The mixture A₃B₂C in a one-dimensional trap, with contact forces

Three bosons A of mass 6, two bosons B of mass 1 and one particle C of mass 1 move in ℝ, each with p²/2m + ½mx² (ħ = ω = 1). A pair at distance r has V = 0.5δ(r) for AA, V = −2δ(r) for AB, V = δ(r) for AC, V = 0.5δ(r) for BB and V = −0.5δ(r) for BC. E is the ground-state energy.

Bounds, including those on the pairs' levels, are rounded outwards (lower ones down, upper ones up). The gap and percentages come from the printed numbers.

The total mass is 18 + 2 + 1 = 21. Post's identity makes H − 1/2 a sum of pair terms ½wp² + ½kr² + V, with k = mm′/21 and w = (m + m′)²/(21mm′). For gδ(r) the lowest level is η√(wk), where 2Γ(¾ − η/2)/Γ(¼ − η/2) = −γ and γ = g/(w³k)^¼.
pair | number | k | w | √(wk) | γ | η | level ≥
AA | 3 | 12/7 | 4/21 | 0.5714 | 1.5155 | 1.0068 | 0.5752
AB | 6 | 2/7 | 7/18 | 0.33333 | −5.55492 | −15.42048 | −5.1402
AC | 3 | 2/7 | 7/18 | 0.333333 | 2.77746 | 1.170007 | 0.3900
BB | 1 | 1/21 | 4/21 | 0.09524 | 3.712 | 1.2374 | 0.1178
BC | 2 | 1/21 | 4/21 | 0.09524 | −3.7123 | −6.8726 | −0.6546
So E ≥ 0.5 + 3 × 0.5752 − 6 × 5.1402 + 3 × 0.3900 + 0.1178 − 2 × 0.6546 = −28.6370.

The internal kinetic energy of A₃ and B₂ can be reshared, since any normalized mix of pᵢ − P/N, pⱼ − P′/N′ and two species' relative momentum is conjugate to r, with P and P′ their total momenta. A share s from N bosons of total mass M gives like pairs w = 4s/M, and n unlike pairs √w = Σ√(s(N − 1)²/Mn) + √((M + M′)²/21MM′n). A gives 0.051 (was 6/7) to AA, 0.948 (was 2/21) to AB and 0.001 (was 1/21) to AC; B gives 0.958 (was 6/7) to AB, 0.001 (was 2/21) to BB and 0.041 (was 1/21) to BC (0.15 s to optimize).
pair | w, rounded down | √(wk) | γ | η | level ≥
AA | 0.051 × 2/9 ≥ 0.011333 | 0.13938 | 12.58 | 1.41326 | 0.1969
AB | [√(0.948 × 1/27) + √(0.958 × 1/12) + √(50/567)]² ≥ 0.58811 | 0.409916 | −4.0733627 | −8.281168 | −3.3946
AC | [√(0.001 × 2/27) + √(361/1134)]² ≥ 0.32812 | 0.3062 | 3.155 | 1.2008 | 0.3676
BB | 0.001 × 2 ≥ 0.0020000 | 0.009759 | 113.2 | 1.4901 | 0.0145
BC | [√(0.041 × 1/4) + √(3/28)]² ≥ 0.18367 | 0.09352 | −3.815 | −7.2601 | −0.6790
Now E ≥ 0.5 + 3 × 0.1969 − 6 × 3.3946 + 3 × 0.3676 + 0.0145 − 2 × 0.6790 = −19.5176.

From above take exp(−½Σar²), with a = 4.2 for AA, 4.4 for AB, 0.13 for AC, 0.0051 for BB and 0.037 for BC. A pair has ⟨r²⟩ = (1/2)R and ⟨δ⟩ = 1/√(πR), where R is its resistance in a network of conductances a. Modes within A have stiffness 3 × 4.2 + 2 × 4.4 + 1 × 0.13 = 21.53 and within B have stiffness 3 × 4.4 + 2 × 0.0051 + 1 × 0.037 = 13.2472. Energies are rounded up.
pair | R | (1/4)a(1/m + 1/m′) | (1/4)kR | ⟨V⟩ | all such pairs
AA | 2/21.53 ≈ 0.09289 | 0.3500 | 0.0399 | 0.9256 | 3.9465
AB | (2/3)/21.53 + (1/2)/13.2472 + 1/26.46 ≈ 0.1065 | 1.2834 | 0.0077 | −3.4576 | −12.9990
AC | (2/3)/21.53 + 1/0.4638 ≈ 2.1871 | 0.0380 | 0.1563 | 0.3815 | 1.7274
BB | 2/13.2472 ≈ 0.150975 | 0.0026 | 0.0018 | 0.7261 | 0.7305
BC | (1/2)/13.2472 + 1/0.4583 ≈ 2.220 | 0.0185 | 0.0265 | −0.1893 | −0.2886
With the centre of mass, E ≤ −6.3832.

So −19.5176 ≤ E ≤ −6.3832. The gap 13.1344 is 51% of the trial state's Σ|⟨V⟩| = 25.8, and resharing closed 41% of Post's. Gaussians of the unrounded widths overshoot the reshared levels by totals of 2.3973 for AA, 7.9516 for AB, 0.6231 for AC, 0.7167 for BB and 1.0738 for BC, leaving 0.3719 for the trial state's extra kinetic energy and rounding. Attraction wins, as E is below the free 3. Without the trap this state has internal energy −7.572 or less, so some of the atoms bind by themselves.

Changing only AB gives:
V for AB | A's share to AB | Post | reshared | upper
2δ(r) | 0.234 | 4.832 | 5.374 | 9.639
−δ(r) | 0.751 | −5.447 | −3.651 | 1.341
−4δ(r) | 0.994 | −121.221 | −79.653 | −39.235